Weighted cluster bounds for the Hubbard model on the square lattice at n = 1

Spin-½ electrons move on an infinite two-dimensional lattice. The bond vectors, in the lattice basis, are (1,0), (0,1). Each site has four bonds.

  H = −Σ_bonds t T_ij + Σ_sites (U/2) q_i²,

with T_ij = Σ_σ (c†_iσ c_jσ + h.c.) and q_i = n_i − 1. Here t = 1 and U = 4. There is n = 1 electron per site, and e is the ground-state energy per site. How well do clusters of 2 to 8 sites, and stars, bound e from below?

Bounds are rounded outwards (lower ones down, upper ones up), and levels are rounded down unless marked “about”; a tiny safety margin can shift even round values. Unless stated otherwise, gaps and percentages come from the printed numbers.

Single bonds. Sharing each site's terms equally among its bonds writes H as a sum of two-site operators h.
  2 per cell: h = −T_12 + 0.5(q_1² + q_2²). Its covalent and even ionic singlets form [[0, −2], [−2, 1]]. With N = 0 to 4 electrons the lowest levels are 1, −0.5, 0.5 − 0.5√17 ≥ −1.5616, −0.5 and 1.
The minima add, so e ≥ 2 × (−1.5616) = −3.1232.

Stars. Give each site its own terms and half of each of its bonds. Its neighbours then enter through a single orbital 2, with hopping ½√(Σt²).
  Σt² = 4 × 1², so h = −T_12 + 2 q_1², with lowest levels 2, 1 − √2 ≥ −0.4143, 1 − √5 ≥ −1.2361, 1 − √2 ≥ −0.4143 and 2 for N = 0 to 4.
So e ≥ −1.2361.

Upper bounds come from trial states. Uncorrelated sites, filled at random so as to minimize just the on-site terms, have energy 0. A Hartree–Fock state in a doubled cell (local spins up to 0.35, hardly any net spin) gives e ≤ −0.7969. Separate strips holding 7/8 of the bonds, in matrix-product states of bond dimension 120, give e ≤ −0.7624. A gap is the distance from a lower bound to −0.7969, relative to the energy 0.7969 gained over the uncorrelated sites.

Anderson's clusters. Averaging a ground state over the lattice's symmetries keeps its energy and gives equivalent terms equal means. So if a cluster operator h has the same total coefficient, for each type of term, as one cell of H, then e = ⟨h⟩, which is at least the lowest level λ of h over all sectors of particle number and Sᶻ. Particle–hole symmetry makes a chemical potential unnecessary. A cluster's means refer to the lowest state of h, or to a mixture if there are several. The table gives the lower bound on e when each total is shared equally, and when the shares are optimized. Sites are named by position, so 10 is the site at (1,0).
row | sites | shape | bonds | largest sector | equal weights | optimized | gap | seconds
(a) | 00 01 10 | path | 2 | 9 | −2.1026 | −2.0001 | 151% | <0.1
(b) | 00 01 10 11 | 4-ring | 4 | 36 | −1.4143 | −1.4143 | 77% | <0.1
(c) | 00 01 02 11 | star | 3 | 36 | −1.7204 | −1.5167 | 90% | <0.1
(d) | 00 01 02 10 11 | 4-ring, one dangling site | 5 | 100 | −1.4992 | −1.3303 | 67% | 0.2
(e) | 01 10 11 12 21 | star | 4 | 100 | −1.5079 | −1.2361 | 55% | <0.1
(f) | 00 01 02 10 11 12 | two 4-rings | 7 | 400 | −1.3831 | −1.2801 | 61% | 0.3
(g) | 01 02 10 11 12 21 | 4-ring, two dangling sites | 6 | 400 | −1.4263 | −1.2324 | 55% | 0.3
(h) | 00 01 02 10 11 12 21 | two 4-rings, one dangling site | 8 | 1225 | −1.3761 | −1.2061 | 51% | 1
(i) | 00 01 02 10 11 12 20 21 | three 4-rings | 10 | 4900 | −1.2731 | −1.1424 | 43% | 10
(j) | 01 02 10 11 12 13 21 22 | two 4-rings, two dangling sites | 9 | 4900 | −1.4206 | −1.1780 | 48% | 5
With equal weights (d), (e), (g) and (j) each lose to some smaller cluster. Optimized, (e) with 5 sites beats every equal-weight row. At equal size, optimized (e) beats (d) and (g) beats (f) despite having fewer bonds.

Number the sites as listed, from 1. Row (a) has bonds 12 13. Its optimized weights round to
  h = −2(T_12 + T_13)/2 + 2 q_1².
With 0, 1, 2, … electrons the lowest levels are about 2.00, −0.73, −2.000, −2.000, −2.000, −0.73, 2.00. The proved minimum gives e ≥ −2.0001.

Row (e) has bonds 13 23 34 35. Its optimized weights round to
  h = −2(T_13 + T_23 + T_34 + T_35)/4 + 2 q_3².
The levels are about 2.00, −0.41, −1.236, −1.236, −1.236, −1.236, −1.236, −1.236, −1.236, −0.41, 2.00. The proved minimum gives e ≥ −1.2361.

Row (g) has bonds 12 14 25 34 45 46. Its optimized weights round to
  h = −0.19(T_12 + T_25)/2 − (T_14 + T_45)/2 − 0.81(T_34 + T_46)/2 + 0.15(q_1² + q_5²)/2 + 0.14 q_2² + 0.04(q_3² + q_6²)/2 + 1.67 q_4².
The levels are about 2.00, −0.08, −0.90, −1.09, −1.18, −1.221, −1.232, −1.221, −1.18, −1.09, −0.90, −0.08, 2.00. The proved minimum gives e ≥ −1.2324.

Row (j) has bonds 12 14 25 34 45 47 56 58 78. In its certificate, h is the sum over rows of the coefficient times the average of the operators.
operators | equal share | mean at equal shares (uncertified) | optimized coefficient, rounded
T_ij, total −2:
  T_12, T_78 | 2/9 | 1.45 | −0.2
  T_14, T_25, T_47, T_58 | 4/9 | 0.74 | −1
  T_34, T_56 | 2/9 | 1.44 | −0.29
  T_45 | 1/9 | 0.42 | −0.51
q_i², total 2:
  q_1², q_2², q_7², q_8² | 1/2 | 0.31 | 0.53
  q_3², q_6² | 1/4 | 0.25 | 0.02
  q_4², q_5² | 1/4 | 0.35 | 1.45
The levels are about 2.00, 0.64, −0.34, −0.60, −0.82, −1.00, −1.132, −1.157, −1.178, −1.157, −1.132, −1.00, −0.82, −0.60, −0.34, 0.64, 2.00. The proved minimum gives e ≥ −1.1781. A separate certificate, not shown, has less rounded coefficients, and its own minimum over all particle numbers gives −1.1780. Equal weights let ⟨T_12⟩ exceed ⟨T_45⟩ by 1.03, and the optimum brings both to about 0.91.

Reweighting (j) gains 0.2426, or 39% of its gap at equal weights. By the unrounded bounds of separate runs, reweighting only T_ij gives 51% of that gain and only q_i² gives 9%.

The gap 0.3811 of (j) splits among the terms of H by the difference of their uncertified means:
term | coefficient per site | mean in the bound | in the best trial state | part of the gap
T_ij | −2 | 0.9085 | 0.6598 | 0.497
q_i² | 2 | 0.3195 | 0.2613 | −0.116

Result: −1.1424 ≤ e ≤ −0.7969, a gap of 43%. The lower bound comes from row (i), by a separate certificate that is not shown.